Which solvable potential comes closest to a power-law potential?

In the continuum in three dimensions, H = −∇² + V(r) (ħ = 1, mass ½), with V(r) = r⁵. With n radial nodes, bound the levels (n = 0, ℓ = 3), (n = 1, ℓ = 2), (n = 2, ℓ = 1) and (n = 3, ℓ = 0) by pointwise comparison with solvable potentials. Errors, in brackets, are relative to the kinetic energy.

Bounds are rounded outwards (lower ones down, upper ones up). Errors and the gap come from the printed numbers.

Let U be V plus the centrifugal term. If U − W ≥ c everywhere, min–max puts each level above c plus W's level, and U − W ≤ c puts it below. Each c is proved in interval arithmetic, for rounded parameters. Only some of the forms tried are listed. On each side the last is the best, leaving aside any that barely improves on a simpler one. Errors are measured from the middle of the node count's interval.

For n = 0, ℓ = 3, U = r⁵ + 12/r², and a validated node count gives 17.092 < E < 17.093, with a kinetic energy near 12.2.
- The oscillator form, W = s(s − 1)/r² + b²r², has the level b(4n + 2s + 1). With s = 4 and b = 2.46: W = 12/r² + 6.0516r² and U − W ≥ −6.55, tightest at r ≈ 1.3. Adding 2.46·9 ≈ 22.14 gives E ≥ 15.5 (13%).
- The Morse form, W = α²b²(e^(−2α(r − s)) − 2e^(−α(r − s))), has the level −α²(b − n − ½)² if b > n + ½, on the whole line, which only lowers it. With α = 0.049, s = 1.25 and b = 2569: W = 15846.026161[e^(−0.098(r − 1.25)) − 2e^(−0.049(r − 1.25))] and U − W ≥ 15856.593, tightest at r ≈ 0.98 and 1.5. Adding −(0.049·2568.5)² ≈ −15839.859 gives E ≥ 16.73 (3.0%).
- From below, the search found no gain from moving s away from 4 in the oscillator form.
- The trigonometric Rosen–Morse form, W = s(s − 1)α²/sin²(αr) − bα cot(αr), has the level −b²/(2n + 2s)² + α²(n + s)² inside a wall at π/α. With α = 1.2, s = 4.48 and b = 2.86: W = 22.450176/sin²(1.2r) − 3.432 cot(1.2r) and U − W ≤ −11.502, tightest at r ≈ 1.0 and 1.6. Adding 5.376² − (2.86/8.96)² ≈ 28.799 gives E ≤ 17.30 (1.7%).
The gap is 4.7%. This is how far the two best curves lie from U:
r | 0.73 | 0.98 | 1.3 | 1.6 | 1.8
probability inside r | 2% | 15% | 55% | 89% | 97%
Morse, below | 1.605 | 0.021 | 0.152 | 0.025 | 0.829
trigonometric Rosen–Morse, above | 0.956 | 0.017 | 0.100 | 0.001 | 0.673

For n = 1, ℓ = 2, U = r⁵ + 6/r², and a validated node count gives 24.618 < E < 24.619, with a kinetic energy near 17.6.
- The Coulomb form, W = s(s − 1)/r² − b/r, has the level −b²/(2n + 2s)². With s = 3 and b = 24.5: W = 6/r² − 24.5/r and U − W ≥ 22.55, tightest at r ≈ 1.3. Adding −(24.5/8)² ≈ −9.38 gives E ≥ 13.1 (65%).
- Oscillator, with s = 3 and b = 2.71: W = 6/r² + 7.3441r² and U − W ≥ −9.04, tightest at r ≈ 1.4. Adding 2.71·11 ≈ 29.81 gives E ≥ 20.7 (22%).
- The shifted parabola form, W = b²(r − s)², has the level b(2n + 1) on the whole line, which only lowers it. With s = 1.15 and b = 6.15: W = 37.8225(r − 1.15)² and U − W ≥ 4.74, tightest at r ≈ 0.70 and 1.8. Adding 6.15·3 ≈ 18.45 gives E ≥ 23.1 (8.6%).
- Trigonometric Rosen–Morse, with α = 1.3, s = 3.22 and b = 2.29: W = 12.080796/sin²(1.3r) − 2.977 cot(1.3r) and U − W ≤ −4.628, tightest at r ≈ 0.65 and 1.7. Adding 5.486² − (2.29/8.44)² ≈ 30.023 gives E ≤ 25.40 (4.4%).

For n = 2, ℓ = 1, U = r⁵ + 2/r², and a validated node count gives 32.12 < E < 32.13, with a kinetic energy near 22.9.
- Oscillator, with s = 2 and b = 2.91: W = 2/r² + 8.4681r² and U − W ≥ −11.46, tightest at r ≈ 1.5. Adding 2.91·13 ≈ 37.83 gives E ≥ 26.3 (25%).
- Shifted parabola, with s = 1.02 and b = 5.83: W = 33.9889(r − 1.02)² and U − W ≥ −1.21, tightest at r ≈ 0.48 and 1.8. Adding 5.83·5 ≈ 29.15 gives E ≥ 27.9 (18%).
- Morse, with α = 0.3, s = 0.962 and b = 69.1: W = 429.7329[e^(−0.6(r − 0.962)) − 2e^(−0.3(r − 0.962))] and U − W ≥ 427.67, tightest at r ≈ 0.42 and 1.7. Adding −(0.3·66.6)² ≈ −399.20 gives E ≥ 28.4 (16%).
- Trigonometric Rosen–Morse, with α = 1.3, s = 2.51 and b = 5.58: W = 6.405269/sin²(1.3r) − 7.254 cot(1.3r) and U − W ≤ 0.13, tightest at r ≈ 0.53 and 1.8. Adding 5.863² − (5.58/9.02)² ≈ 33.99 gives E ≤ 34.2 (9.1%).

For n = 3, ℓ = 0, U = r⁵, and a validated node count gives 39.73 < E < 39.74, with a kinetic energy near 28.4.
- Shifted parabola, with s = 0.664 and b = 4.71: W = 22.1841(r − 0.664)² and U − W ≥ −9.79, tightest at r ≈ 0 and 1.8. Adding 4.71·7 ≈ 32.97 gives E ≥ 23.1 (59%).
- Morse, with α = 0.52, s = 0.537 and b = 22.5: W = 136.89[e^(−1.04(r − 0.537)) − 2e^(−0.52(r − 0.537))] and U − W ≥ 122.66, tightest at r ≈ 0 and 1.6. Adding −(0.52·19)² ≈ −97.61 gives E ≥ 25.0 (52%).
- Oscillator, with s = 1 and b = 3.08: W = 9.4864r² and U − W ≥ −13.85, tightest at r ≈ 1.6. Adding 3.08·15 ≈ 46.20 gives E ≥ 32.3 (26%).
- Trigonometric Rosen–Morse, with α = 1.4, s = 1.52 and b = 4.68: W = 1.549184/sin²(1.4r) − 6.552 cot(1.4r) and U − W ≤ 5.39, tightest at r ≈ 0.32 and 1.8. Adding 6.328² − (4.68/9.04)² ≈ 39.78 gives E ≤ 45.2 (19%).

By these comparisons, the step from (n = 0, ℓ = 3) up to (n = 1, ℓ = 2) is between 5.8 and 8.7, which proves their order.